The fourth [3,1]P° level of four electrons on a many-valley donor of charge 18, by projecting the repulsion

In an isotropic effective-mass model, four electrons with spin and valley labels are bound to a fixed charge Z = 18. In the continuum and in effective hartree, H = Σᵢ(pᵢ²/2 − 18/rᵢ) + Σᵢ<ⱼ 1/rᵢⱼ. The sector [3,1]P° has an orbital function of Young symmetry [3,1] (three electrons can share an orbital, but not four), L = 1 and odd parity, with multiplets at E₁ ≤ E₂ ≤ …. Enclose E₄.

Bounds and ranges are rounded outwards (lower ends down, upper ends up), with the blocks' levels rounded down. The shares kept and each step's gap come from the printed numbers.

Without repulsion the orbitals lie at −162/n², and [3,1]P° begins with 1s³2p at −526.5; 1s³3p at −504; 1s³4p at −496.125; 1s³5p at −492.48; 1s³6p at −490.5. So E₄ ≥ −492.48. As Z → ∞ the fourth level becomes 1s³5p. The hydrogenic Slater integrals of 1s³5p, in units of Z, are F⁰ = 5/8 for 1s²; F⁰ = 0.03949, G¹ = 0.002787 for 1s5p.

For a projector P on pair functions, Cauchy–Schwarz gives 1/r₁₂ ≥ P(P r₁₂ P)⁻¹P (Bazley). With a single function this replaces ⟨1/r₁₂⟩ by 1/⟨r₁₂⟩. At Z = 18 the six pairs of 1s³5p [3,1]P° are:
pair | number | ⟨1/r₁₂⟩ | ⟨r₁₂⟩ | share kept
1s² [2]S | 3 | F⁰ = 11.25 | 0.1215 | 73%
1s5p [1,1]P° | 2 | F⁰ − G¹/3 = 0.6941 | 2.030 | 71%
1s5p [2]P° | 1 | F⁰ + G¹/3 = 0.7275 | 2.030 | 68%
Summed over pairs, that keeps 26.2 of a repulsion of 35.9.

Let P cover all pairs from 1s, 2p–5p, so that an electron outside this set feels no repulsion. Lower all omitted orbitals of each l to the first of them, written for instance ≥6p (Fox). This comparison Hamiltonian splits into blocks. The inner block, with all four in the set, has 108 states, starting at −490.964, −474.331, −468.560 and −465.895. The others have infinitely degenerate levels. Here are the lowest few, one for each symmetry of the core, which is named by its largest component:
1s³ [3]S + ≥6p: −461.148 − 162/36 ≥ −465.648
1s²2p [2,1]P° + ≥2s: −349.081 − 162/4 ≥ −389.581
No such block undercuts −465.895, so E₄ ≥ −465.895.

Next we add hydrogenic shells or compact orbitals r^(l+j) exp(−36r), j = 0, 1, …, whose one-electron levels are also replaced by lower bounds. Compact (1,1) means one s and one p in all. At each step E₄ lies above the lesser of the two block columns, and below full CI in the same orbitals, all verified in interval arithmetic. Gaps are relative to 34.970, the best CI energy's rise above −492.48, and times leave out the integrals and the other moves.
step | added | states | inner block's fourth level | lowest other block | CI | gap | seconds | other moves tried, and their gaps
1 | 1s, 2p–5p | 108 | −465.895 | [3]S + ≥6p at −465.648 | −455.708 | 29% | 0.2 | –
2 | compact (1,1) | 430 | −460.327 | [3]S + ≥6p at −460.083 | −456.044 | 12% | 0.2 | 6p: 26%
3 | compact (2,2,1) | 2028 | −458.963 | [3]S + ≥6p at −458.730 | −456.457 | 7.2% | 0.6 | 6p: 9.6%
4 | 6p | 3066 | −458.924 | [3]S + ≥7p at −457.537 | −457.313 | 4.6% | 0.9 | compact (3,3,2,1): 5.4%; 3d: 7.2%
5 | compact (3,3,2,1) | 10204 | −458.507 | [3]S + ≥7p at −457.141 | −457.435 | 3.1% | 2.8 | 7p: 4.5%; 3d: 4.6%
6 | compact (5,4,3,2) | 29592 | −458.309 | [3]S + ≥7p at −456.962 | −457.479 | 2.4% | 7.8 | 7p: 2.9%; 3d: 3.1%
7 | 7p | 36918 | −458.286 | [3]S + ≥8p at −456.187 | −457.510 | 2.2% | 9.8 | 3d: 2.4%
Thus −458.286 ≤ E₄ ≤ −457.510, from step 7.

These diagnostics are uncertified, and use unrounded values. The last CI state's repulsion of 34.0 comes mainly from the pair symmetries below. The fourth column is the share that the projection misses in each step's own CI state. The last is how far the fourth inner level, whichever state that then is, falls if this symmetry's repulsion is dropped.
symmetry | pairs | repulsion | missed at steps 1–7 | fall
[2]S | 3.00 | 32.1 | 26%, 6.6%, 3.3%, 3.3%, 2.4%, 1.9%, 1.9% | 32.3
[1,1]P° | 2.00 | 1.18 | 34%, 24%, 15%, 3.8%, 2.0%, 1.3%, 1.0% | 1.20
[2]P° | 1.00 | 0.623 | 40%, 26%, 16%, 4.6%, 2.5%, 1.6%, 1.4% | 0.613
In all 0.62 is missed, 97% of it in [2]S pairs, against a last gap of 0.776. Traces aside, the CI state (in brackets, the inner block's) has 3.000 (3.000) s and 1.000 (1.000) p electrons, and in unscreened orbitals it includes 62% (77%) 1s³5p, 28% (14%) 1s³6p, 6.3% (5.1%) 1s³4p and 1.6% (0.60%) 1s³7p.

The [3,1]P° continuum starts at the lowest [3]S level of three electrons, which a separate calculation puts in [−453.06, −453.05]. So E₄ is bound by 4.45 to 5.24. Step 7's other eigenvalues put E₁ in [−482.392, −481.608], E₂ in [−466.419, −465.630] and E₃ in [−460.858, −460.072]. With the inner block's next level in place of its fourth, the lower bound on E₅ first clears −457.510 at step 5, with −457.141, and reaches −456.886 at step 7, which proves E₅ − E₄ ≥ 0.624.

Beyond first order, Δ = E₄ + (38/25)Z² − 1.99255Z lies in [−1.672, −0.895]. Projection and CI at other charges give:
Z = 6 (1s, 2p–7p + 14 compact): E₄ in [−43.989, −43.726], Δ in [−1.225, −0.961]
Z = 10 (1s, 2p–7p + 14 compact): E₄ in [−133.365, −133.029], Δ in [−1.291, −0.954]